A moment bootstrap for the t–J model on the decorated diamond lattice at n = 2/3

Spin-½ electrons move on an infinite three-dimensional lattice with sites A, B, C, D, E and F in each cell, and the operators c are projected so that no site is doubly occupied. Each cell's bonds, with the far end's cell offset in brackets, are A–C, B–C, B–D, B–E, B–F, D–A(1,0,0), E–A(0,1,0), F–A(0,0,1). Coordination numbers are 4 for A and B, and 2 for C, D, E and F.

  H = Σ_bonds [−t T_ij + J(S_i·S_j − (1/4) n_i n_j)],

with T_ij = Σ_σ (c†_iσ c_jσ + h.c.), n_i = n_i↑ + n_i↓ and S_i the spin at i. Here t = 1 and J = 2. There are n = 2/3 electrons per site, or 4 per cell, and e is the ground-state energy per site. Which families of operators raise the lower bound on e most?

Bounds on e are rounded outwards (lower ones down, upper ones up). Gaps and percentages come from the rounded bounds.

For any operators O_a, the matrix ⟨O_a† O_b⟩ is positive semidefinite. The expectation values (moments) of a ground state averaged over the symmetries of H obey this. So the least energy of all symmetric moments that do, and that have the given density, is a lower bound, which a sum of squares certifies. Sites are named by position, so B100 is site B of cell (1,0,0). The equations of motion
  [c↑(A111), H] = −[c↑(D011) + c↑(E101) + c↑(F110) + c↑(C111)] − 0.5 [n(D011) + n(E101) + n(F110) + n(C111)] c↑(A111) + ([S(D011) + S(E101) + S(F110) + S(C111)]·σ c(A111))↑ + 0.5 n(A111) [c↑(D011) + c↑(E101) + c↑(F110) + c↑(C111)] − (S(A111)·σ [c(D011) + c(E101) + c(F110) + c(C111)])↑,
  [c↑(C000), H] = −[c↑(A000) + c↑(B000)] − 0.5 [n(A000) + n(B000)] c↑(C000) + ([S(A000) + S(B000)]·σ c(C000))↑ + 0.5 n(C000) [c↑(A000) + c↑(B000)] − (S(C000)·σ [c(A000) + c(B000)])↑
suggest which O to try, with σ the Pauli matrices.

Positive density matrices on single bonds, kept throughout, give e ≥ −1.8214. At that optimum the amplitudes g = ⟨c†_i↑ c_j↑⟩ around site A have Σg² = 4 × 0.144² ≈ 0.083, within Pauli's limit ⟨n↑⟩(1 − ⟨n↑⟩) = 0.394 × 0.606 ≈ 0.239. Operators are taken from windows: those of radius 0 to 4, counted in bonds, around the sites B000 C000 D000 hold 3, 7, 15, 27 and 51 sites. Taking as O every c_i and c†_i in the largest window gains nothing at this precision. That optimum has Σg² = 4 × 0.144² ≈ 0.083. The site is empty, spin up or spin down with probabilities 0.211, 0.3945 and 0.3945, and Cauchy–Schwarz limits Σg² to 0.211 × 0.3945 ≈ 0.083.

Upper bounds come from trial states. Uncorrelated sites, filled at random, have energy −8/27. A Fermi sea with one fixed spin direction on each site in a doubled cell (hardly any net spin, densities that differ by up to 0.81 on equivalent sites) gives e ≤ −0.9509. Separate rods holding 7/8 of the bonds, in matrix-product states of bond dimension 120, give e ≤ −1.1859. A gap is the distance from a lower bound to −1.1859, relative to the energy −8/27 + 1.1859 ≈ 0.8896 gained over the uncorrelated sites.

Each round now tries every remaining family and keeps the best. One-site operators fill the window of radius 4, and the others that of radius 3, which has 26 bonds. Here a pair i, j is a bond; a triple i, j, k is any three connected sites; l is two bonds from i; ñ_i = n_i − 2/3. Adjoints and all spin components are included. The 5-site ρ is the density matrix of the sites B000 C000 D000 E000 F000. Each entry is the rise of the rounded lower bound, in percent of the distance 0.6355 from −1.8214 to the upper bound, and 0 stands for anything under 0.05.
family | new moments at first | round 1 | round 2 | round 3 | round 4
{n_i, S_i, c†_i c_j} | 268 | 2.8 | 0.4 | 0 | 0
c_i c_j | 44 | 0 | 0 | 0 | 0
ñ_i c_j | 169 | 1.2 | 0.9 | 1.2 | kept
S_i c_j | 240 | 59.9 | 0.5 | 1.1 | 1.4
S_i S_j | 64 | 19.2 | 0 | 0 | 0
ñ_i ñ_j | 24 | 0 | 0 | 0 | 0
c_i c_j c_k | 207 | 0 | 0 | 0 | 0
c_i c_l | 86 | 0 | 0 | 0 | 0
ñ_i c_l | 273 | 0 | 2.4 | kept | kept
S_i c_l | 409 | 0 | 1.7 | 0.9 | 1.0
5-site ρ | 51 | 67.0 | kept | kept | kept
Once 5-site ρ is in, the gain from ñ_i c_l grows from 0% to 2.4%. Once 5-site ρ is in, the gain from S_i c_l grows from 0% to 1.7%. Most of what S_i c_j offered in round 1 is also supplied by 5-site ρ. Most of what S_i S_j offered in round 1 is also supplied by 5-site ρ.

In the ladder each row adds to those above it. The last columns are some uncertified means at one optimum. Sums and limits use their unrounded values.
added | moments | largest matrix | seconds for this solve alone | lower bound | gap | T_ij | S_i·S_j | n_i n_j | Σg² | its Cauchy–Schwarz limit
bonds only | 5 | 2 | <0.1 | −1.8214 | 71% | 0.577 | −0.296 | 0.394 | 0.083 | 0.083
c_i | 49 | 51 | <0.1 | −1.8214 | 71% | 0.577 | −0.296 | 0.394 | 0.083 | 0.083
5-site ρ | 100 | 51 | 0.1 | −1.3954 | 24% | 0.348 | −0.224 | 0.500 | 0.030 | 0.082
ñ_i c_l | 368 | 131 | 2 | −1.3799 | 22% | 0.357 | −0.218 | 0.486 | 0.032 | 0.082
ñ_i c_j | 692 | 183 | 6 | −1.3724 | 21% | 0.361 | −0.215 | 0.478 | 0.033 | 0.081
S_i c_j | 1207 | 235 | 14 | −1.3633 | 20% | 0.351 | −0.215 | 0.483 | 0.031 | 0.082

From the bound −1.3633 after round 4, leaving out 5-site ρ costs 0.0528; c_i costs 0.0299; ñ_i c_l costs 0.0167; ñ_i c_j costs 0.0098; S_i c_j costs 0.0091.

The gap 0.1774 of the best bound splits among the terms of H by the difference of their uncertified means:
term | coefficient per site | mean in the bound | in the best trial state | part of the gap
T_ij | −4/3 | 0.351 | 0.315 | 0.048
S_i·S_j | 8/3 | −0.215 | −0.172 | 0.115
n_i n_j | −2/3 | 0.483 | 0.462 | 0.014

Result: −1.3633 ≤ e ≤ −1.1859, a gap of 20%. The best mean-field energy found, −0.9509, is too high by 0.2350 to 0.4124.